Delsarte–Yudin and Cohn–Woo three-point bounds for 13 particles on the sphere S² with the inverse-cube repulsion 1/r³

N = 13 classical particles lie on the unit sphere in ℝ³, and r is the chord between two. The energy E sums 1/r³ over all 78 pairs, and E₀ is its minimum.

Bounds are rounded outwards (lower ones down, upper ones up). The percentages that pairs and triples leave or close come from the printed bounds, and shares of the slack are rounded so that they add up.

With t = x·y = 1 − r²/2, a pair has f(t) = 1/(2 − 2t)^(3/2). The zonal polynomials of S² are P₁ = t, P₂ = (3t² − 1)/2, P₃ = (5t³ − 3t)/2, P₄ = (35t⁴ − 30t² + 3)/8, P₅ = (63t⁵ − 70t³ + 15t)/8, P₆ = (231t⁶ − 315t⁴ + 105t² − 5)/16, … By the addition theorem, each structure factor S_k = 1 + (2/13) Σ_pairs P_k(t) is a sum of squares. For h = Σ c_k P_k,
E = 84.5 c₀ − 6.5 h(1) + Σ_pairs (f − h) + 6.5 Σ_(k≥1) c_k S_k,
so E₀ ≥ 84.5 c₀ − 6.5 h(1) if h ≤ f and c₁, c₂, … ≥ 0.

Where should h touch f? The uniform moments are ⟨t^j⟩ = 0, 1/3, 0, 1/5, 0, 1/7, … If S₁ to S_m vanished, a particle's 12 partners would have Σ t^j = 13⟨t^j⟩ − 1 = −1, 10/3, −1, 8/5, −1, 6/7, … up to j = m. Rule m, the Gauss or Radau quadrature for these sums, puts w partners at each root t of a polynomial. As f's derivatives are nonnegative, its Hermite interpolant there is an h ≤ f. Each has c_k ≥ 0, and proves E₀ ≥ 6.5 Σ w f. The last column is the rule's own 1 + Σ w P_(m+1)(t), which no real configuration can make negative. All entries are calculated from the unrounded t and w.
m | polynomial | t (w) | f(t) | lower bound | S_(m+1)
1 | 12t + 1 | −1/12 (12) | 0.3136 | 24.4 | −4.9
2 | (t + 1)(33t − 7) | −1 (2.93), 7/33 (9.08) | 0.1250, 0.5056 | 32.19 | −4.6
3 | 27t² + 6t − 7 | −0.632 (5.68), 0.410 (6.32) | 0.1695, 0.7802 | 38.31 | −2.2
4 | (t + 1)(35t² − 2t − 7) | −1 (1.16), −0.420 (5.59), 0.477 (5.25) | 0.1250, 0.2090, 0.9340 | 40.411 | −0.78
5 | 20t³ + 15t² − 6t − 3 | −0.898 (1.91), −0.341 (5.08), 0.489 (5.01) | 0.1352, 0.2276, 0.9689 | 40.737 | 3.2
At m = 6, the rule has a root outside (−1, 1). Rule 5 has S₇ = 3.5, S₈ = −1.7, S₉ = 0.55, S₁₀ = 0.83, S₁₁ = 0.74. Imposing S_k ≥ 0 up to k = 20 gives 40.810.

For an explicit h of degree 5, round the nodes to −0.9, −0.9, −0.3, −0.3, 0.5, 0.5 (doubled where h is tangent). Calculated unrounded and shown to 5 decimals, f's divided differences are
order 0: 0.135, 0.135, 0.23853, 0.23853, 1, 1
order 1: 0.10658, 0.17255, 0.27523, 0.95184, 3
order 2: 0.10996, 0.17112, 0.84577, 2.5602
order 3: 0.10194, 0.48189, 2.14304
order 4: 0.27139, 1.18654
order 5: 0.65367
h = 0.135 + 0.10658(t + 0.9) + 0.10996(t + 0.9)² + 0.10194(t + 0.9)²(t + 0.3) + 0.27139(t + 0.9)²(t + 0.3)² + 0.65367(t + 0.9)²(t + 0.3)²(t − 0.5)
= 0.34071 + 0.45385t + 0.63783t² + 1.26315t³ + 1.51337t⁴ + 0.65367t⁵
= 0.856 + 1.49188 P₁ + 1.29001 P₂ + 0.79578 P₃ + 0.34591 P₄ + 0.08301 P₅.
Here f − h = (t + 0.9)²(t + 0.3)²(t − 0.5)² f⁽⁶⁾(ξ)/720 ≥ 0, h(1) = 4.86259 and E₀ ≥ 40.72.

Could real particles follow rule 5? Call its shells A, B, C. The polynomials ℓ_a = Σ ℓ_ak P_k that are 1 on shell a and 0 on the others are 0.2153 − 0.1917 P₁ + 0.863 P₂, 0.2295 − 0.8837 P₁ − 1.4415 P₂, 0.5552 + 1.0754 P₁ + 0.5784 P₂. Sums of their products would be uniform averages, so a pair in shell c, at t, would carry 13 Σ ℓ_ak ℓ_bk P_k(t)/n_k − ℓ_a(1)δ_bc − ℓ_b(1)δ_ac triangles with the other sides a and b, where n_k = 1, 3, 5 counts harmonics. The table uses the unrounded t and ℓ, and takes each triangle on one of its sides.
ab on c | Gram determinant | count
AA on A | −2.868 | 0.061
AB on A | −1.28 | −0.217
AC on A | −0.063 | 1.068
BB on A | −0.249 | 1.48
BC on A | 0.138 | 3.816
CC on A | −0.716 | 0.124
BB on B | 0.571 | 1.964
BC on B | 0.642 | 1.558
CC on B | 0.241 | 2.014
CC on C | 0.516 | 1.919
The count is negative for AB on A. The count is positive, although a negative determinant forbids the triangle, for AA on A, AC on A, BB on A and CC on A.

For three distinct particles x, y, z let u = x·y, v = x·z, p = y·z − uv and q = (1 − u²)(1 − v²). The zonal polynomials of the azimuths about x become Q₀ = 1, Q₁ = p, Q₂ = 2p² − q, Q₃ = 4p³ − 3pq, Q₄ = 8p⁴ − 8p²q + q², Q₅ = 16p⁵ − 20p³q + 5pq², … Averaged over triples, M_k[i, j] = 11⟨u^i v^j Q_k⟩ + ⟨u^(i+j) (1 − u²)^k⟩ is positive semidefinite, by the same addition theorem, and the Gram determinant requires q ≥ p². A semidefinite program adds this up to total degree D, and interval arithmetic verifies its bound.
D | moments | nearest shells t (w) with w > 0.06, uncertified | lower bound | seconds
10 | 66 | …, −0.91 (0.8), −0.49 (3.6), −0.17 (2.1), 0.46 (2.9), 0.53 (2) | 40.921 | 0.4
12 | 101 | …, −0.52 (2.6), −0.26 (2.8), 0.15 (0.3), 0.45 (3), 0.55 (1.9) | 41.086 | 1.9
14 | 146 | …, −0.42 (3), −0.18 (1.5), 0.34 (1.2), 0.51 (3.4), 0.58 (0.5) | 41.155 | 2.9
16 | 203 | …, −0.49 (2.8), −0.26 (2.2), 0.06 (0.4), 0.41 (2.1), 0.54 (2.8) | 41.209 | 34

The best of 1000 numerical descents has, numerically, the point group C2v, 6 kinds of site (4 + 2 + 2 + 2 + 2 + 1) and the Delaunay coordinations 4 (×1), 5 (×10), 6 (×2), with t from −0.998 to 0.609. Its verified energy gives 41.209 ≤ E₀ ≤ 41.399. Pairs alone leave 1.4% of the upper bound. Triples close 18.8% of that at D = 10, 46.9% at D = 12, 58.6% at D = 14 and 67.7% at D = 16, leaving 0.46%.

At D = 12 the gain over pairs (uncertified) falls to 2% without M₁, 50% without M₂, 50% without M₃ and 68% without M₄. It stays above 95% without any one of q ≥ p², M₀ and M₅. These tests don't cover the other constraints. At D = 16, S₁ to S₉ are 0.00043, 0.0029, 0.0018, 0.012, 0.15, 3.6, 1.5, 0.34, 0.079 in the relaxed optimum and 0.00019, 0.0017, 0.017, 0.0066, 0.25, 3.4, 1.6, 0.40, 0.057 in the trial. On the trial, the certificate's slack comes from penalized triangles (35%), M₄ (20%), M₀ (10%), M₃ (9%), M₂ (8%), M₁ (7%) and smaller terms (11%). No pair's slack can exceed the gap, so interval bounds on it show that a ground state has every r ≥ 0.56.